An electron in a nanocrystal of cubic symmetry with 30 facets

In nm, the crystal is cut out by x ≤ 5 and 2x + y + z ≤ 12, with their images under every permutation and sign change of x, y and z. Bound the lowest eigenvalue λ of the continuum −∇² with hard walls, and the confinement energy 38.1λ/m meV for an effective mass of m = 0.25 electron masses.

Bounds are rounded outwards (lower ones down, upper ones up). Gaps, percentages and energies in meV come from the printed bounds.

facet | copies | corners | area | distance from (0, 0, 0) | copies×area/distance
x = 5 | 6 | (5, 0, −2), (5, 2, 0), (5, 0, 2), (5, −2, 0) | 8 | 5 | 48/5
2x + y + z = 12 | 24 | (5, 2, 0), (4, 4, 0), (3, 3, 3), (4, 0, 4), (5, 0, 2) | 5√6 | 2√6 | 60

The volume is 80 + 480 = 560, and a ball of that volume has a lower level (Faber–Krahn), so λ ≥ 0.3774. A trial state that is constant on scaled copies of the surface gives λ ≤ π²Σ(area/distance)/(3×volume) ≈ π²×69.600/(3×560.00), at most 0.4089.

The section at height z or −z has the area S = 88 − 8z − 4z²/3 for 0 ≤ z ≤ 2, 96 − 16z + 2z²/3 for 2 ≤ z ≤ 3, 48z − 10z² for 3 ≤ z ≤ 4 and 288 − 96z + 8z² for 4 ≤ z ≤ 5. By Faber–Krahn in the plane it costs at least V = (2.4048255…)²π/S, so the lowest level of −f″ + Vf is a lower bound. With each slab's least V, integrate −f″ + Vf = 0.352f downwards from f(5) = 0:

down to z | largest S | V ≥ | −f′/f
4.75 | 12.50 | 1.45 | 4.09
4.5 | 18.00 | 1.00 | 2.12
4.25 | 24.50 | 0.741 | 1.45
4 | 32.00 | 0.567 | 1.11
3.75 | 39.38 | 0.461 | 0.888
3.5 | 45.50 | 0.399 | 0.736
3.25 | 50.38 | 0.360 | 0.623
3 | 54.00 | 0.336 | 0.536
2.75 | 57.04 | 0.318 | 0.465
2.5 | 60.17 | 0.301 | 0.405
2.25 | 63.38 | 0.286 | 0.353
2 | 66.67 | 0.272 | 0.306
1.75 | 69.92 | 0.259 | 0.262
1.5 | 73.00 | 0.248 | 0.222
1.25 | 75.92 | 0.239 | 0.183
1 | 78.67 | 0.230 | 0.146
0.75 | 81.25 | 0.223 | 0.110
0.5 | 83.67 | 0.217 | 0.074
0.25 | 85.92 | 0.211 | 0.038
0 | 88.00 | 0.206 | 0.0011

With no node and f still growing at the middle, λ ≥ 0.352. Among states even under x → −x, y → −y and z → −z, Liu's Crouzeix–Raviart bound (9714 faces) puts the first two levels above 0.365 and 1.1. Given the second, Lehmann–Goerisch turns each Ritz upper bound into a lower one, here with polynomials on 72 tetrahedra:

degree | functions | lower | upper | gap/upper | time
2 | 115 | 0.3805 | 0.3863 | 1.5% | 30 ms
3 | 366 | 0.38245 | 0.38292 | 0.12% | 60 ms
4 | 842 | 0.38259 | 0.38272 | 0.034% | 0.1 s
6 | 2757 | 0.382643 | 0.382665 | 0.0057% | 0.5 s

With 0.382643 ≤ λ ≤ 0.382665, the energy is 58.3147 to 58.3182 meV, of which Faber–Krahn proves 99% and the slices 92%. The lowest level that is odd under x → −x lies in [0.78207, 0.78243], by the same method, so it is 60.869 to 60.928 meV higher.